Sum-rule bounds on the Van Vleck susceptibility of H₂GaNH₂

H₂GaNH₂ has the twofold axis z pointing from Ga to N, and its two ends twisted by τ from the planar (yz) form. It has Ga–H = 1.57 Å, Ga–N = 1.82 Å, N–H′ = 1.01 Å, ∠HGaN = 117°, ∠H′NGa = 124° and τ = 0°. Ĥ is the Coulomb Hamiltonian of 8 electrons (34 more are frozen) in 8 orbitals: 10a₁² 11a₁² 5b₂² 4b₁² of Hartree–Fock (RHF) in aug-cc-pVDZ, and the 4 virtual combinations spanning their coupled response to a magnetic field along y. Its rounded integrals define a finite-basis problem, not the continuum one. Energies are in Eh, with totals counted from E(RHF) = −1980.007 Eh. The Fock levels are 10a₁ −0.614 (42% on Ga), 11a₁ −0.479 (34% on Ga), 5b₂ −0.425 (60% on H), 4b₁ −0.392 (90% on N), v₁ 0.137, v₂ 0.350, v₃ 0.541 and v₄ 0.737. Percentages are uncertified weights of orbitals on sets of like atoms and, below, of vectors in excitations i → a of the RHF determinant (only the largest are listed).

ψ is the lowest of 480 ¹A₁ states (in C₂v). An excited state n, at ω above it, has strength s = |⟨n|L_y|ψ⟩|², with the electrons' angular momentum taken about the centre of nuclear charge. Bound ξ_yy = ½Σs/ω in atomic units, from the sums m_k = Σsωᵏ, which are expectation values in ψ, and a sharp floor under ω. Bounds are rounded outwards. Widths are taken from the printed bounds; other table entries, intermediate steps and diagnostics use unrounded values.

L_y takes ψ into 444 excited ¹B₁ states, as 40% 4b₁ → v₃, 21% 10a₁ → v₄ and 16% 11a₁ → v₁. The lowest (97% 11a₁ → v₁) has ω ≥ Δ = 0.381. Both ψ and Δ come from an untimed diagonalization, and are then verified. The sums are m₀ = 15.6992, m₁ = 11.3586, m₂ = 9.24708 and m₃ = 8.23294. Putting every ω at Δ gives Unsöld's ξ_yy ≤ ½m₀/Δ = 7.8496/0.381 ≈ 20.7. The mean is a₁ = m₁/m₀ = 0.72351, so by convexity ξ_yy ≥ 7.8496/0.72351 ≈ 10.8. With the variance b₁² = m₂/m₀ − a₁² ≈ 0.06555, the worst case is a 2×2 matrix with elements a₁, b₁ and a* that has one level at Δ. That needs a* = 0.381 + 0.06555/(0.72351 − 0.381) ≈ 0.5724, so ξ_yy ≤ 7.8496/(0.72351 − 0.06555/0.5724) ≈ 12.9. From m₃ the true element is a₂ ≈ 0.7756, and 7.8496/(0.72351 − 0.06555/0.7756) ≈ 12.28 is a lower bound again. In general the sums through m_2k fix k Lanczos steps, and ξ_yy = ½m₀/(a₁ − b₁²/(a₂ − b₂²/…)). As the derivatives of 1/ω alternate in sign, this is too low when cut off after a_k (Gauss), and too high when closed by the a* that puts a pole at Δ (Radau):
k | a_k | b_k | a* | ξ_yy ≥ | ≤ | width/middle
1 | 0.7235 | 0.2560 | 0.5724 | 10.8 | 12.9 | 18%
2 | 0.7756 | 0.2522 | 0.6940 | 12.28 | 12.51 | 1.9%
3 | 1.120 | 0.6296 | 1.313 | 12.413 | 12.469 | 0.45%
4 | 1.639 | 0.6288 | 1.590 | 12.4539 | 12.4639 | 0.080%
5 | 2.117 | 0.6988 | 1.309 | 12.4609 | 12.4628 | 0.015%

The 5 steps take 2 ms. At k = 2, Gauss puts the rounded strengths 8.64 at 0.492 and 7.06 at 1.007, and Radau 3.97 at 0.381, 7.84 at 0.709 and 3.89 at 1.103. The uncertified spectrum's main lines are 3.33 at 0.382 (97% 11a₁ → v₁), 4.02 at 0.656 (90% 4b₁ → v₃) and 3.63 at 0.961 (87% 11a₁ → v₄). Radau's pole at Δ gives 42% of its bound, and the real level 35% of ξ_yy. The upper side has 20% of the unrounded slack.

For comparison, coupled Hartree–Fock with all electrons and all of aug-cc-pVDZ gives ξ_yy = 19.8 (uncertified).

Changing Ga–N from 1.82 Å, with new orbitals:
Ga–N | Δ | m₀ | a₁ | b₁ | ξ_yy at k = 1 | at k = 5
1.60 Å | 0.394 | 13.27 | 0.7420 | 0.282 | [8.94, 10.81] | [10.4551, 10.4569]
2.10 Å | 0.353 | 19.20 | 0.6980 | 0.221 | [13.7, 16.1] | [15.4789, 15.4813]

So ξ_yy rises at each step from 1.60 Å to 2.10 Å.